Eight spin-½ electrons on Haldane's sphere at 2l = 17 with Coulomb repulsion, total spin 3

N = 8 spin-½ electrons share the 18 orbitals of one Landau level on a sphere, a finite shell with l = 17/2. That is the value 2l = (5/2) N − 3 of Halperin's singlet ν = 2/5 state. With n_m the number of pairs of angular momentum 2l − m (spin triplets for odd m, singlets otherwise), and Haldane's pseudopotentials V_m as coefficients,
H = 0.9344 n₀ + 0.474 n₁ + 0.3608 n₂ + 0.3053 n₃ + 0.2714 n₄ + 0.2482 n₅ + 0.2314 n₆ + 0.2186 n₇ + 0.2087 n₈ + 0.2008 n₉ + 0.1945 n₁₀ + 0.1895 n₁₁ + 0.1855 n₁₂ + 0.1823 n₁₃ + 0.1799 n₁₄ + 0.1781 n₁₅ + 0.177 n₁₆ + 0.1764 n₁₇.
These are the rounded values for 1/r (in units of e²/εℓ) in the n = 0 Landau level, with r the chord in magnetic lengths ℓ and radius √(17/2). There is no neutralizing background. Bound the lowest energy E with total spin S = 3.

Bounds are rounded outwards (lower ones down, upper ones up), and the certificate's constant down. Gaps come from the printed numbers, and the shares of the excess are rounded to sum to 100%.

The 18 numbers n_m ≥ 0 sum to 28, of which S(S + 1)/2 + 3N(N − 2)/8 = 24 are triplets. Spread evenly over the pair states they give 8.456, the mean energy of all 529,074 states with S = S_z = 3. The best S = 3 vector in 18,294 occupation states (3 s) gives E ≤ 7.231. Gaps to the upper bound are given as shares of the 1.225 gained below that mean.

Minimizing ⟨H⟩ over mean n_m, under conditions that every state obeys, bounds E from below. The rank-k density multipole has the square G_k = 8 + 2 Σ R_k(m) n_m ≥ 0, where the 6j symbol in R_k(m) = 18(−1)^m{17/2 17/2 17−m; 17/2 17/2 k} makes it a polynomial in x = (17 − m)(18 − m)/161.5 − 1: R₁ = x, R₂ = (969 x² + 6 x − 323)/640. The spin density gives G′_k = 24 + 2 (Σ_triplet − 3 Σ_singlet) R_k n_m ≥ 0.
With G₁ alone, the minimum 6.627 has n₅ = 354/23, n₆ = 4 and n₇ = 198/23, where R₁ ≈ −0.034, −0.183, −0.319 and G₁ = 0.
With G₁ and G₂ alone, the minimum 6.976 has n₃ ≈ 6.46, n₄ = 4, n₅ ≈ 11.49 and n₁₇ ≈ 6.06, where R₂ ≈ −0.365, −0.479, −0.503, 1.000 and G₁ = G₂ = 0.
With G₁, …, G₃ alone, the minimum 7.051 has n₃ ≈ 10.77, n₄ = 4, n₅ ≈ 2.93, n₁₁ ≈ 10.12 and n₁₃ ≈ 0.174, where R₃ ≈ −0.402, −0.205, 0.036, 0.110, −0.358 and G₁ = G₂ = G₃ = 0.
With G₁, …, G₁₀ alone, the minimum 7.053 has n₃ ≈ 10.93, n₄ = 4, n₅ ≈ 2.41, n₉ ≈ 2.01, n₁₁ ≈ 7.25 and n₁₃ ≈ 1.41, where R₉ ≈ −0.352, 0.223, 0.197, 0.300, −0.327, 0.175 and G₁ = G₂ = G₃ = G₉ = 0.
Each row gives the bound, and the multipole that its minimum violates most (relative to its constant term), both from unrounded n_m.
conditions | E ≥ | gap | worst multipole | time
G_k, k ≤ 1 | 6.627 | 49% | G₂ = −17 | 2 ms
G_k, k ≤ 2 | 6.976 | 21% | G₁₁ = −11 | 2 ms
G_k, k ≤ 3 | 7.051 | 15% | G₉ = −3.2 | 3 ms
G_k, k ≤ 4 | 7.051 | 15% | G₉ = −3.2 | 3 ms
G_k, k ≤ 5 | 7.051 | 15% | G₉ = −3.2 | 4 ms
G_k, k ≤ 6 | 7.051 | 15% | G₉ = −3.2 | 5 ms
G_k, k ≤ 8 | 7.051 | 15% | G₉ = −3.2 | 5 ms
G_k, k ≤ 10 | 7.053 | 15% | all ≥ 0 | 7 ms
all G_k, G′_k | 7.053 | 15% | all ≥ 0 | 60 ms
Onsager's choice, subtracting the potential's own multipole expansion, gives 5.779 (gap 119%).

A rounded certificate for the full linear program subtracts
0.083 G₁ + 0.035 G₂ + 0.009 G₃ + 0.001 (triplets − 24)
from H, leaving the constant −0.99200 and pair energies ≥ 0.28713. So E ≥ 28·0.28713 − 0.99200 ≥ 7.047. The best trial state's excess of 0.184 over that sits, by unrounded values, in n₁ (48%), G₂ (19%), G₃ (14%), G₁ (7%) and n₂ (5%), with the other 7% in smaller terms. The unrounded certificate, which isn't printed, proves the stronger 7.053.

For cubic O, O†O + OO† has no three-body part, so it constrains the n_m too. Its positivity for O = a†a†a† (T1: 46 blocks up to 6×6, 0.1 s) leaves the bound as it is. Adding O = a†a†a (T2: 51 blocks up to 18×18, 0.4 s) gives 7.100 (gap 11%). In all, 7.100 ≤ E ≤ 7.231, with the lower bound from the run with T2, whose own certificate isn't printed.

The mean n_m for m ≤ 9 at each optimum, and the structure factor from all the unrounded n_m (uncertified):
m | x | spread evenly | linear program | + T1, T2 | best trial
0 | 0.89 | 0.82 | 0 | 0.00 | 0.0001
1 | 0.68 | 5.18 | 0 | 0.00 | 1.43
2 | 0.49 | 0.73 | 0 | 1.76 | 0.85
3 | 0.30 | 4.55 | 10.93 | 9.78 | 8.12
4 | 0.13 | 0.63 | 4.00 | 0.92 | 1.14
5 | −0.03 | 3.92 | 2.41 | 3.59 | 3.83
6 | −0.18 | 0.54 | 0 | 0.00 | 0.62
7 | −0.32 | 3.29 | 0 | 1.86 | 2.43
8 | −0.44 | 0.44 | 0 | 0.17 | 0.46
9 | −0.55 | 2.67 | 2.01 | 3.01 | 2.87
G_k/8 for k = 1, …, 12, linear program: 0, 0, 0, 0.76, 3.07, 0.99, 0.30, 0.61, 0, 0.71, 0.90, 0.52.
+ T1, T2: 0.00, 0.04, 0.18, 0.78, 2.24, 1.37, 0.87, 0.61, 0.38, 0.43, 0.56, 0.63.
Best trial: 0.02, 0.13, 0.36, 0.96, 1.66, 1.14, 0.78, 0.57, 0.48, 0.51, 0.60, 0.71.

The same conditions, spin by spin:
S | E ≥ | E ≤
0 | 7.102 | 7.156
1 | 7.101 | 7.190
2 | 7.101 | 7.210
3 | 7.100 | 7.231
4 | 7.137 | 7.257
No spin is excluded for the ground state. A Zeeman term −B S_z forces S = 4 when B > 0.157.